Weighted cluster bounds for the Hubbard model on the sawtooth chain at n = 1/4

Spin-½ electrons move on an infinite one-dimensional lattice with sites A and B in each cell. Each cell's bonds, with the far end's cell offset in brackets, are of two types:
  α (base): A–A(1), with t = 1
  β (teeth): A–B, B–A(1), with t = 0.7
Coordination numbers are 4 for A, and 2 for B.

  H = −Σ_bonds t T_ij + Σ_sites U d_i,

with T_ij = Σ_σ (c†_iσ c_jσ + h.c.), n_i = n_i↑ + n_i↓ and d_i = n_i↑ n_i↓. Here U = 6. There are n = 1/4 electrons per site, or 1/2 per cell, and e is the ground-state energy per site. How well do clusters of 2 to 8 sites, and stars, bound e from below?

Bounds are rounded outwards (lower ones down, upper ones up), and levels are rounded down unless marked “about”. Unless stated otherwise, gaps and percentages come from the printed numbers.

Single bonds. Sharing each site's terms equally among its bonds writes H − μ Σ n_i, with μ = −2, as a sum of two-site operators h.
  α, 1 per cell (1 = A, 2 = A): h = −T_12 + 1.5(d_1 + d_2) + 0.5(n_1 + n_2). Its covalent and even ionic singlets form [[1, −2], [−2, 2.5]]. With N = 0 to 4 electrons the lowest levels are 0, −0.5, 1.75 − 0.25√73 ≥ −0.3861, 2 and 5.
  β, 2 per cell (1 = A, 2 = B): h = −0.7 T_12 + 1.5 d_1 + 3 d_2 + 0.5 n_1 + n_2. Its covalent and two ionic singlets form [[1.5, −0.7√2, −0.7√2], [−0.7√2, 2.5, 0], [−0.7√2, 0, 5]]. The levels are 0, 0.75 − 0.05√221 ≥ 0.0066, 0.7203, 4.5 − 0.1√149 ≥ 3.2793 and 7.5.
A cell has ⟨Σ n_i⟩ = 0.5, so e ≥ [−0.5 + 2 × (0) − 2 × 0.5]/2 = −0.7500.

Stars. Give each site its own terms, with μ = −1, and half of each of its bonds. Its neighbours then enter through a single orbital 2, with hopping ½√(Σt²).
  A: Σt² = 2 × 1² + 2 × 0.7², so h = −√0.745 T_12 + 6 d_1 + n_1, with lowest levels 0, 0.5 − 0.05√398 ≥ −0.4975, −0.8736, 0.8951 and 8 for N = 0 to 4.
  B: Σt² = 2 × 0.7², so h = −√0.245 T_12 + 6 d_1 + n_1, with lowest levels 0, 0.5 − 0.15√22 ≥ −0.2036, −0.3729, 4.5 − 0.35√102 ≥ 0.9651 and 8 for N = 0 to 4.
So e ≥ [−0.8736 − 0.3729 − 1 × 0.5]/2 ≥ −0.8733.

Upper bounds come from trial states. Uncorrelated sites, filled at random so as to minimize just the on-site terms, have energy 0. A Hartree–Fock state in a quadrupled cell (local spins up to 0.12, hardly any net spin) gives e ≤ −0.5318. Matrix-product states of bond dimension 16, 40 and 100 give e ≤ −0.5731, −0.5746 and −0.5748. A gap is the distance from a lower bound to −0.5748, relative to the energy 0.5748 gained over the uncorrelated sites.

Anderson's clusters. Averaging a ground state over the lattice's symmetries keeps its energy and gives equivalent terms equal means. So if a cluster operator h has the same total coefficient, for each type of term, as one cell of H − μ Σ n_i, then 2e − 0.5μ = ⟨h⟩, which is at least the lowest level λ of h over all sectors of particle number and Sᶻ. Each bound has its own best μ, and a cluster's means refer to a mixture of the lowest states of h with the right density. The table gives the lower bound on e when each total is shared equally, and when the shares are optimized. Sites are named by position, so B1 is site B of cell 1.
row | sites | shape | bonds | largest sector | equal weights | optimized | gap | seconds
(a) | A0 B0 A1 | triangle | 1α 2β | 9 | −0.6802 | −0.6802 | 18% | <0.1
(b) | A0 B0 A1 A2 | triangle, one dangling site | 2α 2β | 36 | −0.6814 | −0.6385 | 11% | <0.1
(c) | A0 B0 A1 B1 | triangle, one dangling site | 1α 3β | 36 | −0.6967 | −0.6802 | 18% | <0.1
(d) | A0 B0 A1 B1 A2 | two triangles | 2α 4β | 100 | −0.6520 | −0.6265 | 9.0% | 0.1
(e) | A0 B0 A1 B1 A2 A3 | two triangles, one dangling site | 3α 4β | 400 | −0.6652 | −0.6197 | 7.8% | 0.5
(f) | A0 B0 A1 B1 A2 B2 | two triangles, one dangling site | 2α 5β | 400 | −0.6522 | −0.6219 | 8.2% | 0.4
(g) | A0 B0 A1 B1 A2 B2 A3 | three triangles | 3α 6β | 1225 | −0.6479 | −0.6176 | 7.4% | 1
(h) | A0 B0 A1 B1 A2 B2 A3 A4 | three triangles, one dangling site | 4α 6β | 4900 | −0.6462 | −0.6058 | 5.4% | 28
(i) | A0 B0 A1 B1 A2 B2 A3 B3 | three triangles, one dangling site | 3α 7β | 4900 | −0.6515 | −0.6176 | 7.4% | 31
With equal weights (b), (c), (e), (f) and (i) each lose to some smaller cluster. Optimized, (b) with 4 sites beats every equal-weight row.

Number the sites as listed, from 1. Row (b) has bonds α 13 34, β 12 23. Its optimized weights, at μ = −1.88, round to
  h = −0.4 T_13 − 0.6 T_34 − 0.55 T_12 − 0.85 T_23 + 1.52 d_1 + 3.11 d_3 + 1.37 d_4 + 6 d_2 + 0.45 n_1 + 1.12 n_3 + 0.31 n_4 + 1.88 n_2.
With 0, 1, 2, … electrons the lowest levels are about 0.00, −0.337, −0.338, 0.33, 1.69, 3.99, 6.61, 11.42, 19.52. The proved minimum gives e ≥ [−0.3376 − 1.88 × 0.5]/2 = −0.6388. A separate certificate, not shown, has less rounded coefficients, and its own minimum over all particle numbers gives −0.6385.

Row (d) has bonds α 13 35, β 12 23 34 45. Its optimized weights, at μ = −1.93, round to
  h = −(T_13 + T_35)/2 − 0.37(T_12 + T_45)/2 − 1.03(T_23 + T_34)/2 + 2.6(d_1 + d_5)/2 + 3.4 d_3 + 6(d_2 + d_4)/2 + 0.75(n_1 + n_5)/2 + 1.18 n_3 + 1.93(n_2 + n_4)/2.
The levels are about 0.00, −0.288, −0.288, 0.28, 1.17, 2.71, 4.33, 6.60, 10.30, 14.58, 19.72. The proved minimum gives e ≥ [−0.2884 − 1.93 × 0.5]/2 = −0.6267. A separate certificate with less rounded coefficients gives −0.6265.

Row (e) has bonds α 13 35 56, β 12 23 34 45. Its optimized weights, at μ = −2.1, round to
  h = −0.29 T_13 − 0.45 T_35 − 0.26 T_56 − 0.1 T_12 − 0.42 T_23 − 0.48 T_34 − 0.4 T_45 + 0.69 d_1 + 2.75 d_3 + 2.11 d_5 + 0.45 d_6 + 2.18 d_2 + 3.82 d_4 + 0.26 n_1 + 0.95 n_3 + 0.69 n_5 + 0.2 n_6 + 0.78 n_2 + 1.32 n_4.
The levels are about 0.00, −0.190, −0.189, 0.04, 0.46, 1.21, 2.17, 3.22, 5.06, 7.85, 11.02, 15.08, 20.40. The proved minimum gives e ≥ [−0.1905 − 2.1 × 0.5]/2 ≥ −0.6203. A separate certificate with less rounded coefficients gives −0.6197.

Row (g) has bonds α 13 35 57, β 12 23 34 45 56 67. In its certificate, at μ = −2.12, h is the sum over rows of the coefficient times the average of the operators.
operators | equal share | mean at equal shares (uncertified) | optimized coefficient, rounded
T_ij on α bonds, total −1:
  T_13, T_57 | 2/3 | 0.68 | −0.52
  T_35 | 1/3 | 0.88 | −0.48
T_ij on β bonds, total −1.4:
  T_12, T_67 | 1/3 | 0.34 | −0.01
  T_23, T_56 | 1/3 | 0.48 | −0.62
  T_34, T_45 | 1/3 | 0.52 | −0.77
d_i on A, total 6:
  d_1, d_7 | 1/2 | 0.002 | 0.93
  d_3, d_5 | 1/2 | 0.02 | 5.07
d_i on B, total 6:
  d_2, d_6 | 2/3 | 0.0005 | 2.59
  d_4 | 1/3 | 0.001 | 3.41
n_i on A, total 2.12:
  n_1, n_7 | 1/2 | 0.25 | 0.41
  n_3, n_5 | 1/2 | 0.49 | 1.71
n_i on B, total 2.12:
  n_2, n_6 | 2/3 | 0.12 | 0.96
  n_4 | 1/3 | 0.15 | 1.16
The levels are about 0.00, −0.175, −0.175, 0.03, 0.36, 0.89, 1.47, 2.20, 3.14, 4.64, 6.40, 8.56, 11.81, 15.74, 20.48. The proved minimum gives e ≥ [−0.1753 − 2.12 × 0.5]/2 ≥ −0.6177. A separate certificate with less rounded coefficients gives −0.6176. Equal weights let ⟨n_3⟩ exceed ⟨n_1⟩ by 0.24, and the optimum brings both to about 0.37.

Reweighting (g) gains 0.0303, or 41% of its gap at equal weights. By the unrounded bounds of separate runs, reweighting only n_i gives 74% of that gain, only T_ij gives 61% and only d_i gives 43%. Reweighting all but n_i gives 73%, all but T_ij gives 87% and all but d_i gives 79%.

The gap 0.0428 of (g) splits among the terms of H by the difference of their uncertified means:
term | coefficient per site | mean in the bound | in the best trial state | part of the gap
T_ij on α bonds | −0.5 | 0.7010 | 0.6156 | 0.043
T_ij on β bonds | −0.7 | 0.4237 | 0.4192 | 0.003
d_i on A | 3 | 0.0092 | 0.0081 | −0.003
d_i on B | 3 | 0.00067 | 0.00071 | 0.0001

Result: −0.6058 ≤ e ≤ −0.5748, a gap of 5.4%. The lower bound comes from row (h), by a separate certificate that is not shown. The best mean-field energy found, −0.5318, is too high by 0.0430 to 0.0740.